Extended Bose–Hubbard model on the simple cubic lattice at fixed chemical potential: moment bootstrap

Each site of the infinite simple cubic lattice holds any number of bosons, n = b†b. A site has 6 neighbours.
H = −Σ_⟨ij⟩ (b_i†b_j + h.c.) + ½ Σ_⟨ij⟩ n_i n_j + (5/2) Σ n_i(n_i − 1) − (11/2) Σ n_i.
Bound e, the lowest energy per site over all particle numbers.

Bounds and proved ranges are rounded outwards (lower ends down, upper ends up). Gaps come from the rounded bounds.

For a first lower bound, dropping (b_i − b_j)†(b_i − b_j) ≥ 0 and n_i n_j ≥ 0 from every bond leaves (5/2)n(n − 1) − (23/2)n on each site. For n = 0, 1, 2, … this convex function starts 0, −23/2, −18, −39/2, −16, −15/2, so e ≥ −39/2.

Trial states give the upper bounds −9.388 from a mean-field product with ⟨n⟩ = 1.59 and |⟨b⟩| = 1.21; −9.445 from a product of clusters of 4 sites.

The bootstrap works with the moments of a large periodic lattice's ground state, which stays a ground state when averaged over the space group, complex conjugation and the global phase. Let 1 be a neighbour of site 0, and average over the choices. Then
e = −(11/2)⟨n⟩ + (5/2)⟨b†²b²⟩ − 6⟨b₀†b₁⟩ + (3/2)⟨n₀n₁⟩.
Minimizing this under constraints that the ground state obeys gives a lower bound. For any operators O, the matrix ⟨O†O′⟩ is positive (positivity), and ⟨[H, O]⟩ = 0 (stationarity). As no O can lower the energy, the matrix G(O, O′) = ½⟨O†[H, O′] + O′†[H, O]⟩ is positive too (stability). For example,
G(b, b) = (11/2)⟨n⟩ − 5⟨b†²b²⟩ + 6⟨b₀†b₁⟩ − 3⟨n₀n₁⟩
G(b†, b†) = −11/2 + (15/2)⟨n⟩ + 5⟨b†²b²⟩ − 6⟨b₀†b₁⟩ + 3⟨n₀n₁⟩
G(n, n) = 6⟨b₀†b₁⟩
G(b², b²) = 6⟨b†²b²⟩ − 10⟨b†³b³⟩ + 12⟨b₀†²b₀b₁⟩ − 6⟨b₀†²b₁†b₀²b₁⟩
G(b†b², b†b²) = ½⟨b†²b²⟩ − (19/2)⟨b†³b³⟩ − 5⟨b†⁴b⁴⟩ + 12⟨b₀†²b₀b₁⟩ − 3⟨b₀†²b₁†b₀²b₁⟩ + 6⟨b₀†³b₀²b₁⟩ − 3⟨b₀†³b₁†b₀³b₁⟩
G(b†², b†²) = −12 + 48⟨n⟩ + 54⟨b†²b²⟩ + 10⟨b†³b³⟩ − 24⟨b₀†b₁⟩ + 24⟨n₀n₁⟩ − 12⟨b₀†²b₀b₁⟩ + 6⟨b₀†²b₁†b₀²b₁⟩
G(b, b†b²) = ½⟨b†²b²⟩ − 5⟨b†³b³⟩ + 6⟨b₀†²b₀b₁⟩ − 3⟨b₀†²b₁†b₀²b₁⟩

The first rung is positivity for the operators 1, b₀², b₀³, and b, b† and n on site 0 and its 6 neighbours. Later rungs add stationarity and stability, which grow with the moments in use, and these groups of operators with their adjoints (not counting any that the first rung has):
hops (12 operators): b_i†b_j, n_j on bonds at site 0
far (36 operators): b within two steps
cubics (62 operators): b_i, n_i b_i, n_i b_j, b_i†b_j² on the hops' bonds
pairs (25 operators): b_i², b_i b_j there
quartics (37 operators): b_i†²b_i², b_i†²b_i b_j, n_i n_j there
integers: ⟨O†(n₀ − m)(n₀ − m − 1)O′⟩ is positive, for m = 0…3 and O of degree 2 or less
Each dual certificate is checked in interval arithmetic. Its residual is controlled by a priori bounds ⟨b†ᵏbᵏ⟩ ≤ 3.3, 7.6, 16, 28, … for k = 1, 2, …, which follow from G(bᵏ, bᵏ) ≥ 0.

Each row keeps the earlier constraints. Where there was a choice, the first column shows the gap that each candidate would leave, and the best was taken. Gaps to −9.445 are relative to the size of the best trial state's hopping energy, which is 8.88.
gap if added | added | moments | largest matrix | e ≥ | gap | seconds (other candidates excluded)
– | first rung | 9 | 8 | −12.251 | 32% | 0.03
– | stationarity and stability | 23 | 8 | −12.251 | 32% | 0.02
hops 7.5%, far 32%, cubics 17%, pairs 32%, quartics 30%, integers 30% | hops | 77 | 20 | −10.114 | 7.5% | 0.08
far 7.5%, cubics 5.5%, pairs 6.3%, quartics 5.4%, integers 7.5% | quartics | 175 | 57 | −9.928 | 5.4% | 0.3
far 5.4%, cubics 4.8%, pairs 5.4%, integers 5.2% | cubics | 511 | 57 | −9.868 | 4.8% | 1
far 3.6%, pairs 4.8%, integers 4.8% | far | 774 | 57 | −9.762 | 3.6% | 5
pairs 3.6%, integers 3.6% | pairs | 774 | 57 | −9.762 | 3.6% | 4
– | integers | 774 | 57 | −9.760 | 3.5% | 5
The last rung has 43 stationarity equations. Its gap is 6.3% without stability, 5.6% without hops, 5.2% without cubics, 4.8% without far, 4.4% without quartics, 3.6% without stationarity, 3.6% without pairs and 3.6% without integers.

Some optimal moments of the first and last rungs follow. They are uncertified, and quantities at an optimum use their unrounded values. Extremizing a moment on the last rung, with the energy held below the best trial state's, proves a range for it. A dash marks a first-rung moment that isn't in e, or a range that wasn't calculated.
moment | first rung | last rung | proved range
⟨n⟩ | 1.75 | 1.61 | 1.52 to 1.67
⟨b†²b²⟩ | 1.31 | 1.78 | 1.54 to 1.95
⟨b₀†b₁⟩ | 1.75 | 1.51 | 1.37 to 1.56
⟨n₀n₁⟩ | 3.063 | 2.464 | –
⟨b†³b³⟩ | – | 1.329 | –
At the last optimum, G(b, b†b²)² ≤ G(b, b) G(b†b², b†b²) reads 1.60² ≤ 1.61 × 5.99. The density is strictly between 1 and 2, which excludes a Mott insulator of integer filling. In all, −9.760 ≤ e ≤ −9.445. Fitted to the last rung's moments, the operator A ≈ b₀ + 0.2n₀b₀ − 0.28 Σ_j b_j + 0.029n₀ Σ_j b_j + 0.016 Σ_j n_j b_j has ⟨A†A⟩ = 0.00044 before rounding, against 1.6 for its first term alone, so its square is a nearly tight constraint.

With stationarity, stability, hops, quartics and cubics added, at other chemical potentials:
coefficient of Σ n | e ≥ | trial state's e | ⟨n⟩
−3 | −6.25 | −5.87 | 1.15 to 1.37
−17/4 | −7.96 | −7.55 | 1.31 to 1.53
−27/4 | −11.99 | −11.53 | 1.64 to 1.85
−8 | −14.30 | −13.83 | 1.80 to 2.01